Ising network of six spins with a mode that stretches one bond and shortens another

With Pauli matrices X, Y, Z, and no cut-off on the quanta, whose energy is the unit,
H = h + a†a + gV(a + a†), g = 0.5,
h = 0.25(X₁ + X₂ + X₃ + X₄ + X₅ + X₆) − 0.25(Z₁Z₂ + Z₂Z₃ + Z₂Z₄ + Z₃Z₄ + Z₃Z₆ + Z₄Z₅ + Z₅Z₆),
V = −Z₂Z₃ + Z₄Z₅.
Enclose the lowest energy E.

Bounds are rounded outwards (lower ones down, upper ones up). Gaps come from the printed numbers.

h has the lowest level −2.134. With |A|² = A†A, dropping |a + gV|² leaves h − 0.25V² ≥ −2.500, where
V² = 2 − 2Z₂Z₃Z₄Z₅.
The bound ignores the commutators
C = [h, V] = 0.5i(Y₂Z₃ + Z₂Y₃ − Y₄Z₅ − Z₄Y₅),
D = [V, C] = −X₂ − X₃ − X₄ − X₅,
C†C = 1 + 0.5(X₂X₃ + X₄X₅) − 0.5(Y₂Z₃Y₄Z₅ + Y₂Z₃Z₄Y₅ + Z₂Y₃Y₄Z₅ + Z₂Y₃Z₄Y₅).

Eigenstates have ⟨[H, Va]⟩ = ⟨(C − V)a − gV²⟩ = 0. Adding cg times this and its adjoint turns the square into |a + g(1 − c)V − gcC|², and leaves h − g²[(1 + c²)V² − c(1 − c)D + c²C†C]. Its lowest level, a lower bound on E for any c, is at least −2.448 at c = 0.1, −2.434 at 0.15, −2.429 at 0.2, −2.432 at 0.25 and −2.443 at 0.3 (near the best of eleven values tried, 30 ms in all). For c = 0.2 the operator is
h − 0.26V² + 0.04D − 0.01C†C = −0.53 + 0.25(X₁ + X₆) + 0.21(X₂ + X₃ + X₄ + X₅) − 0.25(Z₁Z₂ + Z₂Z₃ + Z₂Z₄ + Z₃Z₄ + Z₃Z₆ + Z₄Z₅ + Z₅Z₆) − 0.005(X₂X₃ + X₄X₅) + 0.005(Y₂Z₃Y₄Z₅ + Y₂Z₃Z₄Y₅ + Z₂Y₃Y₄Z₅ + Z₂Y₃Z₄Y₅) + 0.52Z₂Z₃Z₄Z₅.

The adiabatic bound works with the coordinate q = (a + a†)/2 instead. The zero-point energy of an oscillator of frequency κ gives a†a ≥ (1 − κ²)q² − (1 − κ)/2, and what is left can be minimized at each q. The lowest level of h + qV is concave in q, so it lies above its chords, and its slope is at most 2 in size. At q = −1.2, −1, …, 1.2 it is at least −3.429, −3.057, −2.706, −2.407, −2.22, −2.147, −2.134, −2.169, −2.286, −2.531, −2.861, −3.226, −3.604. With κ = 0.25 the worst piece is −1.401 − 1.825q + 0.9375q² − 0.375, at q ≈ 0.973, so E ≥ −2.665. A finer and wider grid gives −2.663 at κ = 0.25, and a coherent state at q = 0.9 gives E ≤ −2.230.

Ritz gives −2.236 with 1 quantum, −2.294 with 2, −2.3327 with 4 and −2.3359827 with 8. From below, E ≥ x if every 64×64 pivot Fₙ = h + n − x − (n + 1)g²VFₙ₊₁⁻¹V is positive, where a completed square shows Fₙ ≥ n/2 for large n. With that and Ritz at 17 quanta, E is in [−2.3359845, −2.3359844] (0.1 s). Relative to the shift from h's level (≈ 0.202) the gaps are 81% (square), 46% (commutator) and 162% (adiabatic).

uncertified means | h | V² | D | C†C
lowest level at c = 0 | −1.89 | 2.45 | 2.78 | 1.08
at c = 0.2 | −1.85 | 2.60 | 2.54 | 0.99
Ritz state, with ⟨a†a⟩ ≈ 0.43 | −1.75 | 2.53 | 1.97 | 1.40

As g varies, with the lower bounds on the left:
g | square | commutator (c) | adiabatic (κ) | E | coherent state
0.125 | −2.145 | −2.142 (0.25) | −2.155 (0.96) | [−2.139, −2.138] | −2.133
0.25 | −2.186 | −2.170 (0.25) | −2.225 (0.82) | [−2.156, −2.155] | −2.133
0.375 | −2.283 | −2.240 (0.25) | −2.335 (0.6) | [−2.200, −2.199] | −2.133
0.5 | −2.500 | −2.429 (0.2) | −2.663 (0.25) | [−2.336, −2.335] | −2.230
0.75 | −3.509 | −3.466 (0.1) | −3.880 (0.1) | [−3.414, −3.413] | −3.406
1 | −5.181 | −5.161 (0.05) | −5.619 (0.05) | [−5.136, −5.135] | −5.133